The scattering length of the finite-range potential (1 − √r)²/√r in the s wave, bounded by its Born series

In the continuum in three dimensions, H = −∇² + g v(r) (ħ = 1, mass ½), with v(r) = (1 − √r)²/√r for r < 1 and v = 0 beyond. At zero energy and ℓ = 0 the radial function R approaches 1 − a/r. How tightly do N Born terms confine a at g = −20 and g = 120, and what changes with ℓ = 1?

Bounds are rounded outwards (lower ones down, upper ones up), as is the limit on the eigenvalues x, but coefficients in formulas go to the nearest. Percentages, except shares of μ, come from the printed numbers.

Expand R = Σ(−g)ⁿfₙ from the free solution f₀ = 1. Later orders are bounded and solve −fₙ₊₁″ − 2fₙ₊₁′/r = v fₙ with fₙ₊₁′(1) = −fₙ₊₁(1). Then a = m₀g − m₁g² + m₂g³ − …, with mₙ = fₙ₊₁(1).

v f₀ = 1/√r − 2 + √r
f₁ = 1/15 − 4r^(3/2)/15 + r²/3 − 4r^(5/2)/35
m₀ = 2/105 ≈ 0.01904762
v f₁ = 1/(15√r) − 2/15 + √r/15 − 4r/15 + 13r^(3/2)/15 − 22r²/21 + 59r^(5/2)/105 − 4r³/35
f₂ = 31/9450 − 4r^(3/2)/225 + r²/45 − 4r^(5/2)/525 + r³/45 − 52r^(7/2)/945 + 11r⁴/210 − 236r^(9/2)/10395 + 2r⁵/525
m₁ = 41/51975 ≈ 0.0007888408
v f₂ = 31/(9450√r) − 31/4725 + 31√r/9450 − 4r/225 + 13r^(3/2)/225 − 22r²/315 + 94r^(5/2)/1575 − 506r³/4725 + 349r^(7/2)/1890 − 271r⁴/1485 + 10561r^(9/2)/103950 − 1576r⁵/51975 + 2r^(11/2)/525
f₃ = 21317/141891750 − 62r^(3/2)/70875 + 31r²/28350 − 62r^(5/2)/165375 + r³/675 − 52r^(7/2)/14175 + 11r⁴/3150 − 376r^(9/2)/155925 + 253r⁵/70875 − 698r^(11/2)/135135 + 271r⁶/62370 − 21122r^(13/2)/10135125 + 197r⁷/363825 − 8r^(15/2)/133875
m₂ = 42083/1206079875 ≈ 0.00003489238
m₃ ≈ 1.560065×10⁻⁶, m₄ ≈ 6.989392×10⁻⁸, m₅ ≈ 3.132653×10⁻⁹, m₆ ≈ 1.404174×10⁻¹⁰

These are moments of a positive measure μ on the eigenvalues x of the Birman–Schwinger kernel K = √v (−∇²)⁻¹ √v, and a = ∫ g dμ/(1 + gx). Here Tr K = 1/15 ≈ 0.066667 and Tr K² = 2/945 ≈ 0.0021164, which exceeds each x², so 0 < x < 1/21. For g > −21, Jensen's inequality for dμ shows that (2g/105)/(1 + 41g/990) is below a for repulsion and above it for attraction. For x dμ it gives a ≤ 2g/105 − (41g²/51975)/(1 + 42083g/951405). For (1 − 21x)dμ, whose mean is (m₁ − 21m₂)/(m₀ − 21m₁) = 1074/47515, it gives a ≥ 0.00472459g/(1 + 1074g/47515) + 0.0143230g/(1 + g/21). With m₀m₂ − m₁² ≈ 4.2347×10⁻⁸, m₀m₃ − m₁m₂ ≈ 2.1910×10⁻⁹ and m₁m₃ − m₂² ≈ 1.3165×10⁻¹¹, the two-point Gauss rule sharpens the first formula to (2g/105 + 0.000196664g²)/(1 + 0.0517390g + 0.000310877g²). Decimals are shown rounded, while these formulas, the Born sums and the bounds use unrounded ones. The tables use such rules for N moments, fixing nodes at the ends of the range as needed (Radau, Lobatto), and gaps are relative to a as found by direct integration.

At g = −20 the sector has no bound state, since 20 < 21:
N | Born sum | lower | upper | gap
1 | −0.3810 | −8.00 | −0.38 | 225%
2 | −0.6965 | −7.01 | −2.21 | 142%
3 | −0.9756 | −6.19 | −3.11 | 91%
4 | −1.225 | −5.14 | −3.374 | 52%
5 | −1.449 | −3.57 | −3.38518 | 5.5%
6 | −1.649 | −3.399 | −3.385845 | 0.39%
7 | −1.829 | −3.38612 | −3.38585860 | 0.0077%
Direct integration (uncertified) gives −3.38585902, so the four-term sum misses by 64% and the Gauss rule by 0.35%.

At g = 120 the series diverges, its radius being below m₀/m₁ ≈ 24.15:
N | Born sum | lower | upper | gap
1 | 2.286 | 0.340 | 2.29 | 442%
2 | −9.074 | 0.382 | 0.594 | 48%
3 | 51.22 | 0.408 | 0.485 | 17%
4 | −272.3 | 0.4379 | 0.471 | 7.5%
5 | 1467 | 0.4386 | 0.44210 | 0.79%
6 | −7887 | 0.441106 | 0.44191 | 0.18%
7 | 42430 | 0.441118 | 0.441183 | 0.015%
Direct integration (uncertified) gives 0.441172, so the upper bound has 90% of the slack at N = 4. The hard sphere's a ≤ 1 beats the upper bound up to N = 1.

With ℓ = 1, R approaches r − a/r², R/r = Σ(−g)ⁿfₙ, f₀ = 1 and −fₙ₊₁″ − 4fₙ₊₁′/r = v fₙ with fₙ₊₁′(1) = −3fₙ₊₁(1):
v f₀ = 1/√r − 2 + √r
f₁ = 1/45 − 4r^(3/2)/27 + r²/5 − 4r^(5/2)/55
m₀ = 2/1485 ≈ 0.001346801
v f₁ = 1/(45√r) − 2/45 + √r/45 − 4r/27 + 67r^(3/2)/135 − 922r²/1485 + 19r^(5/2)/55 − 4r³/55
f₂ = 281/935550 − 4r^(3/2)/1215 + r²/225 − 4r^(5/2)/2475 + 2r³/243 − 268r^(7/2)/12285 + 461r⁴/20790 − 76r^(9/2)/7425 + r⁵/550
m₁ = 101/12162150 ≈ 8.304453×10⁻⁶
m₂ ≈ 6.645804×10⁻⁸, m₃ ≈ 5.760393×10⁻¹⁰
Now Tr K = 1/45 ≈ 0.022222 and Tr K² = 2/18711 ≈ 0.00010689, so 0 < x < 1/96. For g > −96, 0.000827883g/(1 + 0.00350177g) + 0.000518918g/(1 + g/96) ≤ a ≤ 2g/1485 − (101g²/12162150)/(1 + 0.00800270g). At g = −20 that is −0.030915 ≤ a ≤ −0.030890, around the integrated −0.03090172, a gap of 0.081% instead of 91%. The Gauss rule (2g/1485 + 6.37613×10⁻⁶ g²)/(1 + 0.0109003g + 0.0000178670g²) gives a ≤ −0.03090145. Numerically, the largest x is 1/109.9 instead of 1/22.31, and its share of μ 55% instead of 91%.